The transverse-field Ising model on a polyhedron of 12 triangles and 2 quadrilaterals, at Γ = 4

With Pauli matrices on 10 sites, H = C − Γ Σ Xᵢ and C = Σ J ZᵢZⱼ over 22 bonds:
J = 1 on the path 1–2–…–10, 1–4, 1–10, 2–5, 2–7, 2–10, 3–5, 4–9, 4–10, 5–7, 5–9, 6–9, 7–10, 8–10
Bound the lowest energy E₀.

Bounds are rounded outwards (lower ones down, upper ones up), and the values g(b) are rounded down before they are summed. Errors come from the printed bounds.

C is least, −10, in 10 configurations, such as {2,4,6,8} down, which frustrates 1–10, 3–5, 5–7, 5–9, 7–10, 9–10. So −10 − 10×4 = −50 ≤ E₀ ≤ −40, the energy with every X = 1. Give each site half of its bonds' energy, of size at most ½Σ|J|. Xᵢ anticommutes with that, so E₀ ≥ −4×√(4² + 1.5²) − 4×√(4² + 2.5²) − 2×√(4² + 3²) ≥ −45.956. That ignores frustration. Sharing out only 0.9C, and bounding the rest by C's minimum, E₀ ≥ −0.1×10 − 4×√(4² + 1.35²) − 4×√(4² + 2.25²) − 2×√(4² + 2.7²) ≥ −45.897.

No off-diagonal element is positive, so E₀ ≥ min Hψ/ψ over configurations, for any ψ > 0 (Barta). Take ψ = r^(C/2) with r = 0.898. If flipping site i raises C by 2bᵢ, then Hψ/ψ = Σ g(bᵢ) with g(b) = −b/2 − 4×0.898ᵇ, which is at least −5.098 at b = 6, −4.836 at 5, −4.602 at 4, −4.397 at 3, −4.226 at 2, −4.092 at 1, −4 at 0, −3.955 at −1, −3.961 at −2, −4.024 at −3, −4.152 at −4, −4.35 at −5, −4.628 at −6. The worst configuration at each value of C:
C | configurations | down spins of the worst | Hψ/ψ
−10 | 10 | {2,4,6,8} | 2g(5) + 2g(3) + 4g(1) + 2g(0) ≥ −42.834
−8 | 32 | {2,4,6,7,8} | g(5) + g(3) + 2g(2) + 5g(1) + g(−1) ≥ −42.1
−6 | 80 | {1,2,3,4,7,9} | 2g(4) + 2g(3) + 2g(1) + 4g(−1) ≥ −42.002
−4 | 168 | {2,4,6} | 2g(5) + g(3) + 2g(1) + g(0) + 2g(−1) + g(−2) + g(−3) ≥ −42.148
−2 | 192 | {1,2,3,4,6,7,8,9} | 2g(6) + 8g(−1) ≥ −41.836
0 | 136 | {1,3,7} | g(5) + 2g(3) + g(1) + 3g(−1) + 2g(−2) + g(−5) ≥ −41.859
2 | 144 | {2,4} | 2g(5) + 2g(1) + 2g(−2) + 4g(−3) ≥ −41.874
4 | 144 | {1,5} | g(6) + g(3) + 4g(−1) + 3g(−3) + g(−4) ≥ −41.539
6 | 52 | {2,6} | g(5) + g(3) + 3g(−1) + g(−2) + 2g(−3) + g(−4) + g(−5) ≥ −41.609
8 | 16 | {3,5} | g(4) + g(1) + 3g(−1) + 4g(−3) + g(−6) ≥ −41.283
10 | 32 | {5} | g(6) + 2g(−1) + 6g(−3) + g(−6) ≥ −41.78
12 | 8 | {2} | g(5) + 2g(−1) + 3g(−3) + 2g(−4) + 2g(−5) ≥ −41.822
16 | 8 | {1} | g(3) + 5g(−3) + g(−4) + 2g(−5) + g(−6) ≥ −41.997
22 | 2 | {} | 4g(−3) + 4g(−5) + 2g(−6) ≥ −42.752
So Barta's bound is E₀ ≥ −42.834.

The eigenvector certifies −41.19082 ≤ E₀ ≤ −41.19081. It has mean X ≈ 0.97, and weight ≈ 0.032 on the 10 minima of C. Optimized Barta and Rayleigh bounds, with sizes counted after symmetry, and errors from that upper end relative to the 1.19081 that it gains below −40:
  log ψ ∝ C (1 parameter): −42.820 (137%) and −41.176 (1.2%)
  a weight per bond (4 parameters): −42.525 (112%) and −41.177 (1.2%)
  + ZᵢZⱼ at distance 2 (11 parameters): −41.321 (11%) and −41.19062 (0.016%)
  + all ZᵢZⱼ (12 parameters): −41.288 (8.2%) and −41.19073 (<0.01%)
  + any function of each bᵢ (20 parameters): −41.211 (1.7%) and −41.19080 (<0.01%)
Minimizing ⟨H⟩ subject only to ⟨O†O⟩ ≥ 0 needs no enumeration. It gives −41.218 (2.3%; 39 moments) with O spanned by 1 and single Paulis, −41.218 (2.3%; 88 moments) with bond ZZ too and −41.19117 (0.030%; 569 moments, 1 s) with all bond strings.

The two simple lower bounds at other fields, each retuned, with wC shared out among the sites and the rest bounded by C's minimum:
Γ | w | anticommutation ≥ | r | Barta ≥ | E₀ ≤
0.25 | 0.05 | −12.25 | 0.581 | −11.22 | −10.63
1 | 0.2 | −18.99 | 0.748 | −16.30 | −14.12
3 | 0.65 | −36.93 | 0.8723 | −33.49 | −31.53
10 | 1 | −102.56 | 0.9539 | −101.32 | −100.51